Casimir inequalities for a spin-½ Heisenberg strip with three sites, two pentagons and two hexagons per cell

Each cell n ∈ ℤ has spins aₙ, bₙ and cₙ of length ½ (ħ = 1), and

H = Σₙ [2 (aₙ·cₙ + bₙ·bₙ₊₁ + cₙ·aₙ₊₂) − aₙ·bₙ₊₁ − bₙ·cₙ₊₁].

Bound the ground-state energy per cell, e, in exact rationals by adding angular momenta.

Bounds and percentage ranges are rounded outwards (lower ends down, upper ends up), but a fraction's decimal after ≈ is rounded to the nearest. The gap and percentages come from the printed bounds.

Averaged over n, let x = ⟨aₙ·cₙ⟩, y = ⟨aₙ·bₙ₊₁ + bₙ·cₙ₊₁⟩/2, z = ⟨bₙ·bₙ₊₁⟩ and u = ⟨cₙ·aₙ₊₂⟩, so that e = 2x − 2y + 2z + 2u. A block here is two groups of spins, with one coupling inside each and one between them. The pairs in a group of total length A add up to [A(A + 1) − Σs(s + 1)]/2, and groups of lengths A ≥ B have a scalar product in [−B(A + 1), AB]. A block's lowest level, averaged over its images under the lattice's symmetries, is a linear inequality on the means, and a linear program combines these.

Single bonds give x ≥ −3/4, y ≤ 1/4, z ≥ −3/4 and u ≥ −3/4, so e ≥ −3/2 − 1/2 − 3/2 − 3/2 = −5.

Blocks of three spins:
- c₁·(a₁ + a₃) ≥ −½×(1 + 1), so x + u ≥ −1 (the last optimum had −3/2).
- b₂·(b₁ + b₃) ≥ −½×(1 + 1), so z ≥ −1/2 (was −3/4).
Then e = 2(x + u) − 2y + 2z ≥ −2 − 1/2 − 1 = −7/2 = −3.5. An optimal point is x = −3/4, y = 1/4, z = −1/2, u = −1/4. Such blocks of four, five or six gain nothing in x, y, z and u alone.

Bring in the uncoupled p = ⟨bₙ·aₙ₊₁ + cₙ·bₙ₊₁⟩/2 and q = ⟨aₙ·aₙ₊₂ + cₙ·cₙ₊₂⟩/2, which must cancel in the end:
- With a₁ + c₁ of length 0 or 1, −2 b₂·(a₁ + c₁) + a₁·c₁ is at least 0 − 3/4 = −3/4 or −1 + 1/4 = −3/4, so x − 2y − 2p ≥ −3/4.
- (a₁ + c₁ + a₃)² ≥ 3/4 (spin ½ or more) puts its three pairs' sum at or above (3/4 − 3×3/4)/2, so x + u + q ≥ −3/4.
- With b₂ + a₃ of length 0 or 1, −2 a₁·(b₂ + a₃) + b₂·a₃ is at least 0 − 3/4 = −3/4 or −1 + 1/4 = −3/4, so −2y + p − 2q ≥ −3/4.
- With c₁ + a₃ of length 0 or 1, −2 b₂·(c₁ + a₃) + c₁·a₃ is at least 0 − 3/4 = −3/4 or −1 + 1/4 = −3/4, so u − 4p ≥ −3/4.
Then e = (1/7)(x − 2y − 2p) + (1/7)(x + u) + (12/7)(x + u + q) + (6/7)(−2y + p − 2q) + 2z + (1/7)(u − 4p) ≥ −3/28 − 1/7 − 9/7 − 9/14 − 1 − 3/28 = −23/7 ≈ −3.2857. An optimal point is x = −11/28, y = 1/7, z = −1/2, u = −17/28, p = 1/28, q = 1/4.

All two-group blocks of up to six among nine consecutive spins (ordered a₁, b₁, c₁, a₂, …), with 16 unknowns, give e ≥ −137/42 ≈ −3.2619 from 9 inequalities, a separate certificate that is not printed. The uncoupled p and q were picked with hindsight, by trying subsets of the means in this program's certificate.

From above, take products of blocks in which two groups at full length are coupled to their least total spin. The projection theorem gives the moments, and a bond between blocks has their product. Periods of 1, 2 and 3 cells were searched.
- Single spins, repeated every two cells: point a₁, b₁, a₂ up and c₁, b₂, c₂ down. Then x = −1/4, y = (−2×1/4 + 2×1/4)/4 = 0, z = −1/4 and u = −1/4, so e ≤ −3/2 = −1.5.
- Pairs, repeated every two cells: couple a₁ with c₁ to a singlet, so that ⟨a₁·c₁⟩ = −3/4; likewise b₁ with b₂; likewise a₂ with c₂. Then x = −3/4, y = 0, z = (−3/4 + 0)/2 = −3/8 and u = 0, so e ≤ −9/4 = −2.25.
- Up to five spins: nothing lower was found.

Numerically, weighted clusters of 13 spins certify e ≥ −2.944 (0.4 s for the best cluster tried), and a matrix-product state of bond dimension 32 certifies e ≤ −2.696 (2 s). The gap between the rational bounds −137/42 (from all two-group blocks) and −9/4 is 1.012, about 38% of |e| ≈ 2.696. By the numerical bounds, the rational lower bound's own error is 31 to 56% of that gap.

The matrix-product state has x = −0.2958, y = 0.0578, z = −0.4269, u = −0.5677, p = −0.0017 and q = 0.1681 (uncertified). Its excess over −23/7, which includes its own error, is the sum of each inequality's slack times its multiplier:

inequality | slack | multiplier | product
x − 2y − 2p ≥ −3/4 | 0.3420 | 1/7 | 0.0489
x + u ≥ −1 | 0.1365 | 1/7 | 0.0195
x + u + q ≥ −3/4 | 0.0546 | 12/7 | 0.0936
−2y + p − 2q ≥ −3/4 | 0.2965 | 6/7 | 0.2541
z ≥ −1/2 | 0.0731 | 2 | 0.1462
u − 4p ≥ −3/4 | 0.1891 | 1/7 | 0.0270

These products, from the rounded means, add up to 0.5893.